Order of two Bloch levels at H in a body-centred cubic lattice with space group Ia3̄d

A particle in the infinite continuum has H = −∇² + V, with

V = C₁ + 0.6 C₂
C₁ = sin 2x cos y sin z + cyclic
C₂ = cos 4x + cos 4y + cos 4z

Lengths are in units of a/2π and energies of (2πħ/a)²/2m, for a cube of side a. Reciprocal vectors G = (h, j, l) have integer entries with h + j + l even, and |G|² = h² + j² + l².

At Bloch vector k = (1, 0, 0), sector A is odd under (x, y, z) → (−x, y, z + π) and (−z + 3π/2, −y + π/2, x + π/2). Sector B is odd under (x + π, −y, z) and (−y + π, z, −x). Bound their lowest levels, E_A and E_B, and Δ = E_B − E_A. “+ cyclic” adds the two images, under x → y → z → x, of all the terms before it in its sum.

Bounds are rounded outwards (lower ones down, upper ones up), and each term in a sum's upper bound is rounded up. Percentages, and bounds on Δ for this V, come from the printed numbers.

Term by term V ≥ −(1×3 + 0.6×3) = −4.8, and subdividing the cell proves V ≥ v = −2.39.

Sector A has symmetrized waves of kinetic energy 1, 3, 5, …, of which ten are needed.

function | kinetic energy t | mean square
f₁ = sin x + cos z | 1 | 1
f₂ = cos x cos y sin z + cos x sin y sin z | 3 | 1/4
f₃ = sin x sin 2y + sin 2y cos z | 5 | 1/2
f₄ = sin 3x − cos 3z | 9 | 1
f₅ = cos 2x sin 2y cos z − sin x sin 2y cos 2z | 9 | 1/4
f₆ = sin 2x cos y sin 2z + sin 2x sin y sin 2z | 9 | 1/4
f₇ = cos 3x cos y sin z − cos x sin y sin 3z | 11 | 1/4
f₈ = cos 4x cos z + sin x cos 4z | 17 | 1/2
f₉ = sin x cos 4y + cos 4y cos z | 17 | 1/2
f₁₀ = sin 5x + cos 5z | 25 | 1

C₁f₁ = (1/2) f₂ + (1/2) f₃ − (1/2) f₅ + (1/2) f₆ − (1/2) f₇
C₂f₁ = −(1/2) f₄ + f₈ + f₉ + (1/2) f₁₀
Vf₁ = 0.5 f₂ + 0.5 f₃ − 0.3 f₄ − 0.5 f₅ + 0.5 f₆ − 0.5 f₇ + 0.6 f₈ + 0.6 f₉ + 0.3 f₁₀

So f₁ has energy θ = 1, and squared couplings (after normalization) w₂ = 0.5²/4 = 0.0625, w₃ = 0.5²/2 = 0.125, w₄ = 0.3² = 0.09, w₅ = 0.5²/4 = 0.0625, w₆ = 0.5²/4 = 0.0625, w₇ = 0.5²/4 = 0.0625, w₈ = 0.6²/2 = 0.18, w₉ = 0.6²/2 = 0.18 and w₁₀ = 0.3² = 0.09. W = V − v is nonnegative with mean 2.39 in f₁, so Cauchy–Schwarz gives W ≥ |Wf₁⟩⟨Wf₁|/⟨f₁, Wf₁⟩ (Aronszajn). This rank-one term lifts the lowest level of −∇² + v from −1.39 to at least E, for any E between that and the next level, 0.61, at which Σ w/(t + v − E) ≤ 2.39²/(E + 1.39) − 2.39. At E = 0.48 the left side is 0.0625/0.13 + 0.125/2.13 + 0.215/6.13 + 0.0625/8.13 + 0.36/14.13 + 0.09/22.13 ≤ 0.481 + 0.059 + 0.036 + 0.008 + 0.026 + 0.005 = 0.615 and the right is at least 0.664, so E_A ≥ 0.48. V averages 0 in f₂, so f₁ + u f₂ has energy (1 + 0.25 u + 0.75 u²)/(1 + 0.25 u²), and u = −0.25 gives E_A ≤ 0.97.

Sector B starts at t = 3, 5, 9, …, of which seven are needed.

function | t | mean square
g₁ = cos x cos y cos z | 3 | 1/8
g₂ = cos(2x + y) − cos(2x − y) + cyclic | 5 | 3
g₃ = cos 2x sin 2y sin z + cyclic | 9 | 3/8
g₄ = cos 3x cos y cos z + cyclic | 11 | 3/8
g₅ = cos(3x + 2z) − cos(3x − 2z) + cyclic | 13 | 3
g₆ = sin 3x cos 2y sin 2z + cyclic | 17 | 3/8
g₇ = cos 5x cos y cos z + cyclic | 27 | 3/8

C₁g₁ = −(1/16) g₂ + (1/8) g₃ − (1/16) g₅ + (1/8) g₆
C₂g₁ = (1/2) g₄ + (1/2) g₇
Vg₁ = −0.0625 g₂ + 0.125 g₃ + 0.3 g₄ − 0.0625 g₅ + 0.125 g₆ + 0.3 g₇

Here θ = 3, and w₂ = 0.0625²×24 = 0.09375, w₃ = 0.125²×3 = 0.046875, w₄ = 0.3²×3 = 0.27, w₅ = 0.0625²×24 = 0.09375, w₆ = 0.125²×3 = 0.046875 and w₇ = 0.3²×3 = 0.27. Now W has mean 2.39, and E = 2.45 lies between 0.61 and 2.61. The sum is 0.09375/0.16 + 0.046875/4.16 + 0.27/6.16 + 0.09375/8.16 + 0.046875/12.16 + 0.27/22.16 ≤ 0.586 + 0.012 + 0.044 + 0.012 + 0.004 + 0.013 = 0.671, against 2.39²/1.84 − 2.39 ≥ 0.714, so E_B ≥ 2.45. V averages 0.2 in g₂, so g₁ + u g₂ has energy (3 − 3 u + 124.8 u²)/(1 + 24 u²), and u = 0.028 gives E_B ≤ 2.96.

So far 1.48 ≤ Δ ≤ 2.48, which already puts A lower. Now let P project on a sector's n functions of least kinetic energy, listed above or not. Ritz's upper bound ignores the rest. Schur's lower bound keeps the couplings to them, but lowers V to −2.39 among them. Aronszajn's lowers W = V + 2.39 ≥ 0 to WP(PWP)⁻¹PW, and also bounds the second level, which Temple's inequality needs.

sector | n | Ritz (upper) | Schur | Aronszajn | Temple | (upper − best lower)/splitting | time
A | 1 | 1.00 | 0.45 | 0.48 | −244.16 | 26% | 5 ms
A | 5 | 0.941 | 0.859 | 0.862 | 0.542 | 3.9% | 5 ms
A | 12 | 0.905 | 0.872 | 0.872 | 0.661 | 1.6% | 5 ms
A | 30 | 0.8809 | 0.8761 | 0.8762 | 0.8296 | 0.23% | 11 ms
A | 74 | 0.8766448 | 0.8766357 | 0.8766357 | 0.8764170 | 0.00045% | 24 ms
B | 1 | 3.00 | 2.42 | 2.45 | −4.98 | 27% | 4 ms
B | 3 | 2.949 | 2.862 | 2.866 | 2.616 | 4.1% | 6 ms
B | 7 | 2.895 | 2.881 | 2.881 | 2.771 | 0.70% | 6 ms
B | 16 | 2.88265 | 2.88244 | 2.88244 | 2.87988 | 0.010% | 6 ms
B | 36 | 2.8824606 | 2.8824585 | 2.8824585 | 2.8824087 | 0.00010% | 9 ms

Hence 2.0058137 ≤ Δ ≤ 2.0058249, and A is lower. Among all the levels at this k (uncertified), E_A is shared by bands 1 to 6 and E_B is shared by bands 7 and 8.

First-order perturbation theory gives Δ = 2. Second order gives 1 − 0.0625/2 − 0.125/4 − 0.215/8 − 0.0625/10 − 0.36/16 − 0.09/24 ≈ 0.87813 for A, which is provably too high, by about 0.074% of |Δ|. For B it gives 3 − 0.09375/2 − 0.046875/6 − 0.27/8 − 0.09375/10 − 0.046875/14 − 0.27/24 ≈ 2.88759, which is provably too high, by about 0.26% of |Δ|.

With λV in place of V, the two unrounded second-order sums predict Δ ≈ 2 + 0.009464 λ².

λ | predicted | certified Δ
−1 | 2.01 | [2.01, 2.02]
0.25 | 2.00 | [2.00, 2.01]
0.5 | 2.00 | [2.00, 2.01]
1 | 2.01 | [2.00, 2.01]
2 | 2.04 | [2.00, 2.01]
4 | 2.15 | [1.96, 1.97]